Testing eight moments of two boson modes

The a are boson annihilation operators. Does any state have these means?
  (a) ⟨a₁a₂⟩ = 0.2, ⟨a₁†a₁⟩ = 1.05, ⟨a₂†a₂⟩ = 0.45, ⟨a₂†a₁²⟩ = −0.2, ⟨a₂†²a₁⟩ = 0.1, ⟨a₂†²a₂²⟩ = 0.2, ⟨a₂†a₁a₂²⟩ = 0, ⟨a₁†a₂†a₁a₂⟩ = 0.2
  (b) ⟨a₁a₂⟩ = 0.3, ⟨a₁†a₁⟩ = 0.24, ⟨a₂†a₂⟩ = 0.66, ⟨a₂†a₁²⟩ = 0.02, ⟨a₂†²a₁⟩ = −0.76, ⟨a₂†²a₂²⟩ = 0.44, ⟨a₂†a₁a₂²⟩ = 0.6, ⟨a₁†a₂†a₁a₂⟩ = 0.06
  (c) ⟨a₁a₂⟩ = −0.08, ⟨a₁†a₁⟩ = 0.72, ⟨a₂†a₂⟩ = 0.56, ⟨a₂†a₁²⟩ = 0.48, ⟨a₂†²a₁⟩ = −0.08, ⟨a₂†²a₂²⟩ = 0.16, ⟨a₂†a₁a₂²⟩ = 0, ⟨a₁†a₂†a₁a₂⟩ = 0.04
  (d) ⟨a₁a₂⟩ = 0.48, ⟨a₁†a₁⟩ = 0.12, ⟨a₂†a₂⟩ = 1.06, ⟨a₂†a₁²⟩ = 0.52, ⟨a₂†²a₁⟩ = −0.2, ⟨a₂†²a₂²⟩ = 0.16, ⟨a₂†a₁a₂²⟩ = −0.1, ⟨a₁†a₂†a₁a₂⟩ = 0.16

(a) For A = x₁·a₁† + x₂·a₂†a₁ + x₃·a₂†² with real x, every state has ⟨A†A⟩ = xᵀMx ≥ 0. Here Mᵢⱼ is the real part of ⟨Oᵢ†Oⱼ⟩, for the operators O in A. The given means are real, so the adjoint of each operator has the same mean:
  M₁₁ = 1 + ⟨a₁†a₁⟩; M₁₂ = ⟨a₂†a₁²⟩; M₁₃ = ⟨a₂†²a₁⟩
  M₂₂ = ⟨a₁†a₁⟩ + ⟨a₁†a₂†a₁a₂⟩; M₂₃ = 2⟨a₁a₂⟩ + ⟨a₂†a₁a₂²⟩
  M₃₃ = 2 + 4⟨a₂†a₂⟩ + ⟨a₂†²a₂²⟩
With the given numbers, M = [[2.05, −0.2, 0.1], [−0.2, 1.25, 0.4], [0.1, 0.4, 4]]. No principal 2 × 2 minor is negative. Completing squares,
  20xᵀMx = (1/25)(−4x₁ + 25x₂ + 8x₃)² + (1/12100)(41x₁ + 968x₃)² + (19467/484)x₁².

No square has a negative coefficient, which proves nothing by itself. But the means are those of (2 + a₁† + a₂† + 2a₁†a₂† − 2a₁†² + a₂†²)|0⟩, of squared norm 20.

(b) With the given numbers, M = [[1.24, 0.02, −0.76], [0.02, 0.3, 1.2], [−0.76, 1.2, 5.08]]. Completing squares,
  50xᵀMx = (1/15)(x₁ + 15x₂ + 60x₃)² + 14(−3x₁ + x₃)² − (961/15)x₁².

The squared forms are independent, so a negative coefficient makes xᵀMx negative for some x, and no state has these means. For example, A = a₁† − 4a₂†a₁ + a₂†² demands 3 − 16⟨a₁a₂⟩ + 17⟨a₁†a₁⟩ + 4⟨a₂†a₂⟩ + 2⟨a₂†²a₁⟩ − 8⟨a₂†a₁²⟩ − 8⟨a₂†a₁a₂²⟩ + 16⟨a₁†a₂†a₁a₂⟩ + ⟨a₂†²a₂²⟩ ≥ 0, but 3 − 16·0.3 + 17·0.24 + 4·0.66 + 2·(−0.76) − 8·0.02 − 8·0.6 + 16·0.06 + 0.44 = −0.16.

(c) With the given numbers, M = [[1.72, 0.48, −0.08], [0.48, 0.76, −0.16], [−0.08, −0.16, 4.4]]. Completing squares,
  25xᵀMx = (1/19)(12x₁ + 19x₂ − 4x₃)² + (1/12787)(673x₁ + 10x₃)² + (73458/673)x₃².

The means pass, and are those of (−2 + a₁† + 3a₂† + a₁†a₂† + 2a₁†² − a₂†²)|0⟩, of squared norm 25.

(d) With the given numbers, M = [[1.12, 0.52, −0.2], [0.52, 0.28, 0.86], [−0.2, 0.86, 6.4]]. Completing squares,
  50xᵀMx = (1/14)(26x₁ + 14x₂ + 43x₃)² + (1/378)(54x₁ − 629x₃)² − (23186/27)x₃².

No state has these means: A = 2a₁† − 4a₂†a₁ + a₂†² demands 6 − 16⟨a₁a₂⟩ + 20⟨a₁†a₁⟩ + 4⟨a₂†a₂⟩ + 4⟨a₂†²a₁⟩ − 16⟨a₂†a₁²⟩ − 8⟨a₂†a₁a₂²⟩ + 16⟨a₁†a₂†a₁a₂⟩ + ⟨a₂†²a₂²⟩ ≥ 0, but 6 − 16·0.48 + 20·0.12 + 4·1.06 + 4·(−0.2) − 16·0.52 − 8·(−0.1) + 16·0.16 + 0.16 = −0.64.